Two qubits with antisymmetric exchange, and two modes with rotating-wave and transverse coupling

With Pauli matrices X, Y, Z and untruncated oscillators a and b, in units of a's quantum,
H = −0.5(X₁Z₂ − Z₁X₂) + a†a + 2b†b + [(0.3(X₁ + X₂) − 0.3i(Y₁ + Y₂))a† + h.c.] + (0.5X₁ + 0.25X₂)(b + b†).
Bound the ground energy E from below, by sums of squares and by constraints on the ground state's moments.

Bounds are rounded outwards (lower ones down, upper ones up). Gaps and percentages come from the printed numbers, unless stated otherwise.

H is real. A Ritz state with up to 8 quanta gives E ≤ −1.28438510, which is S ≈ 0.284 below the uncoupled level at −1.000. Dropping the squares A†A with A = 0.3(X₁ + X₂) − 0.3i(Y₁ + Y₂) + a and 2A†A with A = 0.25X₁ + 0.125X₂ + b leaves −0.51625 − 0.18(Z₁ + Z₂) − 0.305X₁X₂ − 0.5(X₁Z₂ − Z₁X₂) − 0.18Y₁Y₂, so E ≥ −1.4616, a gap of 0.62 S.

Any other squares A†A may be dropped too, if what remains acts on the qubits alone. Letting A combine a, a†, b, b† and qubit operators of the same symmetry gives −1.3066, closing 87% of that gap. Further terms in A, the best pair first, with the runners-up in brackets:
Z₁b and Z₁b†: −1.2966, 93% closed (in their place, the pair with Z₁X₂b would reach about −1.2988 and that with Z₁a −1.2989).
Z₂a and Z₂a†: −1.2921, 96% closed (in their place, the pair with Y₁Y₂b would reach about −1.2933 and that with Z₁X₂b −1.2933).
Z₁a and Z₁a†: −1.2878, 98% closed (in their place, the pair with X₂a would reach about −1.2882 and that with Z₁X₂a −1.2897).
Z₂b and Z₂b†: −1.2862, 99% closed (in their place, the pair with Y₁Y₂b would reach about −1.2865 and that with iZ₁Y₂b −1.2866).
iY₁X₂b and iY₁X₂b†: −1.2855, 99% closed (in their place, the pair with Y₁Y₂a would reach about −1.2857 and that with iZ₁Y₂b −1.2857).

Pruned and rounded, such a certificate is H = R + Σ Qᵢⱼvᵢ†vⱼ, with Q positive semidefinite and given by its lower triangle:
v = (X₁, iY₁, X₂, iY₂, iX₁Y₂, X₁Z₂, iY₁X₂, Z₁X₂, a, a†, b),
Q = [0.263; 0.018, 0.123; 0.199, 0.018, 0.169; 0.018, 0.122, 0.018, 0.123; 0.089, 0.046, 0.089, 0.046, 0.069; −0.041, −0.059, −0.041, −0.059, −0.042, 0.037; −0.089, −0.046, −0.089, −0.046, −0.068, 0.042, 0.069; −0.041, −0.059, −0.041, −0.059, −0.042, 0.036, 0.042, 0.037; 0.22, −0.23, 0.22, −0.23, 0.069, 0.05, −0.069, 0.05, 0.923; 0.08, 0.07, 0.08, 0.07, 0.069, −0.05, −0.069, −0.05, 0, 0.077; 0.5, 0, 0.25, 0, 0, 0, 0, 0, 0, 0, 2].
Expanding reproduces H's terms with oscillators, for example:
X₁a: 0.22 + 0.08 = 0.3
iY₁a: 0.23 + 0.07 = 0.3
X₂a: 0.22 + 0.08 = 0.3
iY₂a: 0.23 + 0.07 = 0.3
X₁b: 0.5
X₂b: 0.25
a†a: 0.923 + 0.077 = 1
b†b: 2
iX₁Y₂a: −0.069 + 0.069 = 0
X₁Z₂a: 0.05 − 0.05 = 0
What remains is R = −0.967 − 0.176(X₁ − X₂) + 0.118(Z₁ + Z₂) − 0.162X₁X₂ − 0.322(X₁Z₂ − Z₁X₂) − 0.316Y₁Y₂ − 0.1Z₁Z₂, whose lowest eigenvalue gives E ≥ −1.35. This short version closes 63% of the first gap.

Allowing every A that is linear in the oscillators is the same as minimizing ⟨H⟩ over moments of degree 2 with all ⟨A†A⟩ ≥ 0, and gives −1.28455. An eigenstate also has ⟨[H, O]⟩ = 0, which that optimum violates. Of the most violated cases, these four gain most, with shares from unrounded bounds:
[H, X₁b] = −0.5 − 0.25X₁X₂ − 2X₁b + iY₁X₂b + 0.6(Z₁ab − Z₁a†b) has the mean 0.0016. Imposed alone, it closes under 1% of what is left.
[H, X₁Z₂a] = −0.3Z₂ + 0.3(X₁X₂ − Z₁Z₂) − 0.3iX₁Y₂ − X₁Z₂a − 0.6(X₁X₂a² − X₁X₂a†a − Z₁Z₂a² + Z₁Z₂a†a) − 0.6i(X₁Y₂a² + X₁Y₂a†a) − 0.5i(X₁Y₂ab + X₁Y₂b†a) has the mean −0.0015. Imposed alone, it closes under 1% of what is left.
[H, iY₁Z₂b] = 0.25Y₁Y₂ − 0.5Z₁Z₂ + Z₁b − 2iY₁Z₂b − 0.6i(Y₁X₂ab − Y₁X₂a†b) + 0.6(Y₁Y₂ab + Y₁Y₂a†b − Z₁Z₂ab − Z₁Z₂a†b) + 0.5(Y₁Y₂b² + Y₁Y₂b†b) − Z₁Z₂b² − Z₁Z₂b†b has the mean 0.0018. Imposed alone, it closes under 1% of what is left.
[H, X₁a] = −0.3 − 0.3Z₁ − 0.3X₁X₂ + 0.3iX₁Y₂ − X₁a + iY₁X₂a + 0.6(Z₁a² − Z₁a†a) has the mean 9.1e-4. Imposed alone, it closes under 1% of what is left.
A ground state has ⟨O†[H, O]⟩ ≥ 0 as well, since O cannot lower its energy. The cases that limit the fourth moments are
O = a²: ⟨0.6(X₁a†²a + X₂a†²a) − 0.6i(Y₁a†²a + Y₂a†²a) + 2a†²a²⟩ ≤ 0.
O = ab: ⟨0.5X₁a†b†a + 0.25X₂a†b†a + 0.3(X₁a†b†b + X₂a†b†b) − 0.3i(Y₁a†b†b + Y₂a†b†b) + 3a†b†ab⟩ ≤ 0.
O = b²: ⟨X₁b†²b + 0.5X₂b†²b + 4b†²b²⟩ ≤ 0.

In the table O runs over the products whose commutator fits the degree, and ⟨Oᵢ†[H, Oⱼ]⟩ is a positive matrix.
constraints | moments | lower bound | gap/S | time
degree 2: squares | 125 | −1.28455 | 5.8e-4 | 20 ms
and [H, O] | 125 | −1.28452 | 4.8e-4 | 30 ms
and O†[H, O] | 125 | −1.28452 | 4.8e-4 | 60 ms
degree 4: squares alone | 571 | −1.28455 | 5.8e-4 | 0.7 s
and O†[H, O] for O = a², ab, b² | 571 | −1.2843873 | 7.7e-6 | 0.6 s
and [H, O] | 571 | −1.28438575 | 2.3e-6 | 0.8 s
and O†[H, O] | 571 | −1.28438512* | 7.0e-8 | 3 s
*Proved, but the solver was too inaccurate to tell whether these constraints give more.
Squares of degree 4 alone gain nothing, as their quartic terms cannot cancel. The solver's residuals are bounded with the ground state's ‖aᵏψ‖ ≤ 1.2ᵏ and ‖bᵏψ‖ ≤ 0.375ᵏ, which follow from taking those powers for O. Maximizing ⟨H⟩ under the last row's constraints gives E ≤ −1.2843850 with no trial state.

With ⟨H⟩ held below the Ritz bound, the sixth row encloses these moments of the equal mixture of ground states:
moment | first row's optimum (uncertified) | proved
⟨X₁Z₂⟩ | 0.804 | [0.8046, 0.8047]
⟨Z₁X₂⟩ | −0.764 | [−0.7640, −0.7639]
⟨X₁a⟩ | −0.308 | [−0.3071, −0.3070]
⟨iY₁a⟩ | −0.088 | [−0.0875, −0.0874]
⟨X₂a⟩ | −0.303 | [−0.3029, −0.3028]
⟨iY₂a⟩ | −0.098 | [−0.0972, −0.0971]
⟨X₁b⟩ | −0.222 | [−0.2216, −0.2215]
⟨X₂b⟩ | −0.165 | [−0.1647, −0.1646]
⟨a²⟩ | 0.128 | [0.1275, 0.1276]